The mean square radius and mean inverse square radius of a valence electron in Hellmann's pseudopotential, for l = 0

One particle moves in the 3D continuum with H = −½∇² + V, where V = −1/r + 3 exp(−4r)/r. Its lowest state with angular momentum l = 0 is ψ, with energy E₀. Enclose the mean square radius ⟨r²⟩ and the mean inverse square radius ⟨1/r²⟩, using trial functions that are exp(−κr) times a polynomial of n terms. Bounds are rounded outwards. Widths are taken from the printed bounds; other table entries, intermediate steps and diagnostics use unrounded values.

The bound τ is rounded up, except where it multiplies another number. The table's energies E and the margin after “within” are rounded up too.

The core term is positive, so V ≥ −1/r, and the second l = 0 level is at least that Coulomb problem's, β = −1/8.

Take the radial trial function φ = (1 + 3r)g, with g = exp(−6r/5). Averages over the density g²r² are [rᵏ exp(−μr)] = (864/125)(k + 2)!/(12/5 + μ)^(k + 3). Hφ = hg, with h = −14/(5r) + 87/25 − 54r/25 + (3/r + 9) exp(−4r). The squared norm is 1 + 15/2 + 75/4 = 109/4, while [(1 + 3r)h] = −84/25 − 123/25 + 207/20 − 27/2 + 81/160 + 243/256 + 10935/16384 = −3812193/409600 ≈ −9.30711 and [h²] ≈ 3.28913. So E ≈ −0.34155, which before rounding leaves the variance σ² ≈ 0.0040489. By Temple and Eckart, φ's angle to ψ has tan θ ≤ τ = σ/(β − E) = 0.063631/0.21655 ≈ 0.294.

A small angle alone does not bound an unbounded A. But expanding ⟨ψ|A|φ⟩ about either state shows that their means differ by at most τ(Δ + Δ_ψ), where Δ and Δ_ψ are the standard deviations of A in φ and ψ. For A = r², φ has ⟨A⟩ = 4025/872 ≈ 4.616 and ⟨A²⟩ = 165625/3924, so Δ = 4.572. The gap limits ψ's spread: Aψ's excited part has the energy ½⟨A′²⟩, so Δ_ψ² ≤ ⟨A′²⟩/(2(β − E)) = 9.236⟨r²⟩. The unknown X = ⟨r²⟩ then obeys X ≤ 5.959 + 0.8930√X, so X ≤ 8.575. From below, A ≥ 0 is enough (Weinhold): ⟨A⟩ ≥ ⟨ψ|A|φ⟩²/4.616 ≥ (4.616 − 0.2938×4.572)²/(4.616(1 + τ²)) ≈ 2.135.

For A = 1/r², whose variance diverges, Hardy's inequality for l = 0 gives A ≤ 8T. For l = 0, the kinetic energy T obeys T/2 − 1/r ≥ −1, so T ≤ 2(H + 1). The error δ = φ − ψ cos θ has ‖δ‖² ≤ τ²/(1 + τ²) = 0.0795 and, by Temple, ⟨δ|H − E₀|δ⟩ = E − E₀ ≤ σ²/(β − E) = 0.0187. So ⟨δ|T|δ⟩ ≤ 2(0.0187 + 0.0795×0.6585) ≈ 0.143. In φ, ⟨A⟩ = 1908/2725 ≈ 0.7002, and since √⟨A⟩ is a norm, cos θ √⟨A⟩ in ψ is within 1.07 of 0.8368. That gives [0.00, 3.94].

Each row takes the round κ with the least τ, in a range set by a numerical estimate of ⟨r⟩, with round coefficients up to n = 2 and Ritz vectors beyond, all evaluated in exact rationals. The times leave out the search:
n | κ | ms | E | σ | τ | ⟨r²⟩ in φ | in ψ | ⟨1/r²⟩ in φ | in ψ
1 | 1/2 | 0.5 | −0.315000 | 0.537 | 2.83 | 12.00 | [0, 175] | 0.5000 | [0, 386]
2 | 6/5 | 0.7 | −0.341545 | 0.0636 | 0.294 | 4.616 | [2.13, 8.58] | 0.7002 | [0.00, 3.94]
3 | no smaller τ found | – | – | – | – | – | – | – | –
4 | 6/5 | 2 | −0.346097 | 0.0169 | 0.0765 | 5.902 | [4.93, 7.01] | 0.6240 | [0.25, 1.17]
6 | 1 | 4 | −0.346104 | 0.0164 | 0.0744 | 5.905 | [4.95, 6.98] | 0.6241 | [0.26, 1.15]
8 | 4/5 | 9 | −0.346107 | 0.0163 | 0.0740 | 5.905 | [4.95, 6.98] | 0.6241 | [0.26, 1.15]
12 | 7/4 | 22 | −0.346122 | 0.000921 | 0.00417 | 5.902 | [5.84, 5.96] | 0.6242 | [0.599, 0.650]

The last intervals are 2.0% and 8.2% of their middles wide. Finite differences (uncertified) give ⟨r²⟩ = 5.902 and ⟨1/r²⟩ = 0.6242, and the rest of the spectrum from −0.103, so β keeps 91% of the gap. The worked φ's true tan θ is 0.12, against 0.30. For ⟨r²⟩, the true Δ_ψ is 6.45, against the last row's bound of 7.35.